Exactly solvable pieces for the spin-1/2 Heisenberg model on the bilayer honeycomb lattice, J = (1, 3/4)

Spins 1/2 sit on the infinite bilayer honeycomb lattice. Its 2D cell has four sites (A1 to A4), and A2(−1,0) is A2 shifted by (−1,0) cells. Each cell's eight bonds form two symmetry classes:
class 1, J₁ = 1: A1–A2, A1–A2(−1,0), A1–A2(0,−1), A3–A4, A3–A4(1,0), A3–A4(0,1) (in a layer, making separate nets)
class 2, J₂ = 3/4: A1–A4, A2–A3 (rungs, making dimers)
H = Σ J Sᵢ·Sⱼ counts each bond once, with ħ = 1. Bound the ground-state energy per site, e.

Decimal bounds are rounded outwards (lower ones down, upper ones up). Gaps and percentages come from the printed numbers.

Let cₖ be the mean of ⟨S·S⟩ over class k. The classes have 3/2 and 1/2 bonds per site, so e = (3/2)c₁ + (3/8)c₂. An operator inequality on a small piece, averaged over its symmetry copies, constrains c₁ and c₂ in any state. Minimizing e under such constraints gives a lower bound. A piece's sites are numbered as listed, and a sum of spins shares its letter with its quantum number.

Single bonds allow −3/4 ≤ c₁, c₂ ≤ 1/4, so e ≥ −45/32, with the optimum c = (−3/4, −3/4).

Stars.
(a) On the three-arm star {A1, A2, A2(−1,0), A2(0,−1)}, K = S₂+S₃+S₄ and T = S₁+K give S₁·K = (1/2)T(T+1) − (1/2)K(K+1) − 3/8, with minimum −5/4 at (K, T) = (3/2, 1) (next −3/4 at (1/2, 0), then 1/4 at (1/2, 1)). Its three bonds of class 1 give 3c₁ ≥ −5/4, which the last optimum's −9/4 violates.
(b) On the four-arm star {A1, A2, A4, A2(−1,0), A2(0,−1)}, K = S₂+S₃+S₄+S₅ and T = S₁+K give S₁·K = (1/2)T(T+1) − (1/2)K(K+1) − 3/8, with minimum −3/2 at (K, T) = (2, 3/2) (next −1 at (1, 1/2), then 0 at (0, 1/2)). Its bonds 1–2, 1–4, 1–5 (class 1) and 1–3 (class 2) give 3c₁ + c₂ ≥ −3/2, which the last optimum's −3 violates.
By (a) and (b), e = (1/8)(3c₁) + (3/8)(3c₁ + c₂) ≥ −5/32 − 9/16 = −23/32, now at c = (−5/12, −1/4).

Complete multipartite pieces.
(c) On the square {A1, A3, A2, A4} (opposite corners first), K = S₁+S₂, L = S₃+S₄ and T = K+L give K·L = (1/2)T(T+1) − (1/2)L(L+1) − (1/2)K(K+1), with minimum −2 at (K, L, T) = (1, 1, 0) (next −1 at (1, 1, 1)). Its bonds 1–3, 2–4 (class 1) and 1–4, 2–3 (class 2) give 2c₁ + 2c₂ ≥ −2, which the last optimum's −4/3 satisfies.
They gain nothing, as c = (−5/12, −1/4) still satisfies the one inequality kept for these pieces.

Trial states give upper bounds.
Put A2 and A4 down and A1 and A3 up in every cell. Then 6 of 6 and 2 of 2 bonds are antiparallel, so c = (−1/4, −1/4) and e ≤ −15/32 = −0.46875.
On each antiparallel bond, with i up and j down, now apply exp(−2iθ SˣᵢSʸⱼ), and write s = sin θ, u = cos θ. These gates commute, and a partner of spin S shortens a site's mean spin by u^(2S). Summing 2S over a site's partners gives m = 4. With g = uᵐ⁻¹, a gated bond's ⟨S·S⟩ is multiplied by gᵢgⱼ + s(gᵢ + gⱼ):
  c₁ = −(1/4)u⁶ − (1/2)su³
  c₂ = −(1/4)u⁶ − (1/2)su³
At s = 0.27, c ≈ (−0.3197, −0.3197) and e ≤ −0.5994.

Each row keeps the pieces above it, except in the last column. Gaps run from the exact fractions above to the −0.5994 of the gated state, relative to its magnitude.
pieces added | inequalities kept for these pieces (the strongest for each left side) | e ≥ | gap | e ≥ from these and single bonds
single bonds | 4 | −1.4063 | 135% | −1.4063
stars | 4 | −0.7188 | 20% | −0.7188
complete multipartite pieces | 1 | −0.7188 | 20% | −1.2188
The last column also rests on:
  for complete multipartite pieces, e = (9/8)c₁ + (3/16)(2c₁ + 2c₂) ≥ −27/32 − 3/8 = −39/32
Of the inequalities kept in all rows together, two aren't printed above, as no bound in the table needs them.

So −0.7188 ≤ e ≤ −0.5994. The gated state leaves slack 0.2909 in (a) and 0.2212 in (b). Multiplied by 1/8 and 3/8, that is 30.5% and 69.5% of the gap of 0.1194. With e ≤ −0.5994, the inequalities above force −0.417 ≤ c₁ ≤ −0.212; c₂ ≤ 0.069.

Varying J₂ alone needs no new inequality. The bound is then a broken line:
J₂ | optimal c | e ≥
0 to 1 | (−5/12, −1/4) | −5/8 − (1/8)J₂
1 to 2 | (−1/4, −3/4) | −3/8 − (3/8)J₂